The quadrupole moment Θ_xx of sulfur dioxide from energy bounds alone

Sulfur dioxide, SO₂, lies in the yz plane, with z pointing from S along the bisector of its two equal bonds. It has S–O = 1.46 Å and ∠OSO = 118°. Ĥ is the Coulomb Hamiltonian of 8 electrons (24 more are frozen) in 9 orbitals: 2b₁² 5b₂² 1a₂² 8a₁² of Hartree–Fock (RHF) in cc-pVDZ, and the span of their 5 most occupied MP2 natural virtuals. Its rounded integrals define a finite-basis problem, not the continuum one. Energies are in mEh, with totals counted from E(RHF) = −547.177 Eh. The Fock levels are 2b₁ −650 (54% on O), 5b₂ −525 (100% on O), 1a₂ −499 (100% on O), 8a₁ −485 (69% on O), 3b₁ 130 (51% on S), 9a₁ 447 (55% on S), 6b₂ 514, 10a₁ 1044 and 2a₂ 1062. Percentages are uncertified weights of orbitals on sets of like atoms and, below, of vectors in excitations i → a of the RHF determinant (only the largest are listed).

ψ is the lowest of 1368 ¹A₁ states (in C₂v), and A is the quadrupole moment Θ_xx, ½Σq(3x² − r²) over all charges q, about the centre of nuclear charge (in ea₀²). Operators are projected on these states. Enclose ⟨A⟩ in ψ from the concavity of the lowest energy of Ĥ + λA, using a sharp floor under the second level and these trial states, found anew at each λ in fixed orbitals: configuration interaction truncated by excitation rank. Bounds are rounded outwards. Widths are taken from the printed bounds; other table entries, intermediate steps and diagnostics use unrounded values.

As exceptions, the worked example's bounds on ⟨A⟩, its δ, each λ* and ratios quoted in the text come from the printed numbers. The Ritz bound U is rounded up, and Temple's L down.

Shell by shell, RHF gives −13.039 (nuclei and frozen electrons) + 2×0.284 (2b₁) + 2×3.457 (5b₂) + 2×1.917 (1a₂) + 2×2.710 (8a₁) ≈ 3.70. A's spectrum lies between A₋ = −8.6 and A₊ = 10. With ψ as a trial state, the lowest ¹A₁ level of Ĥ + λ(A − 3.7) obeys E₀(λ) ≤ E₀(0) + λ(⟨A⟩ − 3.7). So ⟨A⟩ is enclosed by a Ritz bound U ≥ E₀(0) and Temple's L = E − σ²/(β − E) ≤ E₀(±λ), where E and σ are a trial state's mean energy and spread. β is the second level (at λ = 0, 54% 2b₁ → 3b₁) rounded down, and is proved by an untimed Cholesky factorization after lifting the lowest state. λ is in mEh per ea₀².

CISDT (276 functions) has U = −120.5. At λ = 50, L = −174.07 − 147.21²/(225 + 174.07) ≈ −228.4, so ⟨A⟩ ≥ 3.7 + (−228.4 + 120.5)/50 ≈ 1.5. At λ = −50, L = −137.48 − 118.46²/(332 + 137.48) ≈ −167.4, so ⟨A⟩ ≤ 3.7 + (−120.5 + 167.4)/50 ≈ 4.7.
λ | E | σ | β | L | ⟨A⟩
−200 | −552.5 | 132 | 148 | −577.3 | ≤ 6.0
−100 | −223.5 | 104 | 291 | −244.5 | ≤ 5.0
−50 | −137.5 | 118 | 332 | −167.4 | ≤ 4.7
−20 | −118.7 | 130 | 322 | −156.9 | ≤ 5.6
−10 | −118.1 | 133 | 313 | −159.2 | ≤ 7.6
0 | −120.5 | 136 | 303 | −164.2 | –
10 | −125.8 | 139 | 292 | −171.8 | ≥ −1.5
20 | −133.8 | 141 | 281 | −181.8 | ≥ 0.6
50 | −174.1 | 147 | 225 | −228.4 | ≥ 1.5
100 | −287.1 | 159 | −44 | −391.3 | ≥ 0.9
200 | −652.0 | 219 | −645 | −7554.0 | ≥ −33.5

Summed over excited states, the uncertified curvature −E₀″(0) is χ = 2×2.04²/430 (54% 2b₁ → 3b₁) + 2×0.720²/642 (35% 5b₂² → 3b₁²) + 2×0.941²/711 (23% 2b₁ → 3b₁) + 2×0.959²/1081 (32% 1a₂ 8a₁ → 3b₁ 6b₂) + … ≈ 0.0286. If the uncertainty δ = U − L(0) = 43.7 and χ stayed constant, ±λ would give a width of 2δ/λ + χλ, which is least, 3.2, at λ* = √(87.4/0.0286) ≈ 55. Of the actual 3.2, rounding aside, about 47% comes from the errors of L, 46% from curvature and the rest from the error of U. Upper bounds E cannot replace L: doing so at λ = ±1 would claim [3.304, 3.333], and miss the true 3.279.

For each trial space, trying round λ in a range set by λ*, the excitation gap and A's spread, and with the width in units of 0.419, the distance from RHF's 3.698 to the uncertified true 3.279:
trial | dimension | ms each | δ | λ* | best λ tried | lower | upper | width
RHF | 1 | <0.1 | 720 | 220 | 50, −100 | A₋ | A₊ | 44
CISD | 66 | 0.9 | 59 | 64 | ±50 | 0.9 | 5.3 | 11
CISDT | 276 | 7 | 44 | 55 | ±50 | 1.5 | 4.7 | 7.6
CISDTQ | 717 | 62 | 2.2 | 12 | ±10 | 2.90 | 3.65 | 1.8
CISDTQ5 | 1116 | 230 | 0.82 | 7.6 | ±10 | 3.04 | 3.50 | 1.1
CISDTQ56 | 1322 | 400 | 0.015 | 1.0 | ±1 | 3.250 | 3.309 | 0.14

From CISDT to CISDTQ56, δ shrinks 2900-fold and the width 54-fold. The RHF value, 3.6981, is first excluded by CISDTQ, and CISDTQ56 proves that correlation in this space lowers ⟨A⟩ by 0.389 to 0.449 ea₀². ⟨A⟩ is positive, as CISD is the first to prove. Of the uncertified shift, −0.419, changes of occupation (chiefly 2b₁ −0.031, 5b₂ −0.028, 1a₂ −0.087, 8a₁ −0.030 and 3b₁ +0.106) supply −0.162. The other −0.257 is off-diagonal, A_pq times the density matrix, with its largest terms from 2b₁–3b₁ (2×2.03×(−0.0781) ≈ −0.32) and 1a₂–2a₂ (2×1.10×0.0381 ≈ 0.084).

Varying S–O, with new orbitals, CISDTQ56 gives:
S–O | RHF value | β − U | δ | λ | lower | upper
1.46 Å | 3.7 | 430 | 0.015 | ±1 | 3.250 | 3.309
1.70 Å | 3.8 | 251 | 0.068 | ±2 | 2.75 | 2.93
2.00 Å | 4.14 | 170 | 0.35 | ±2 | 2.18 | 2.72
2.30 Å | 4.18 | 170 | 0.021 | ±1 | 4.35 | 4.47

So ⟨A⟩ is lower at 2.00 Å than at any other value shown.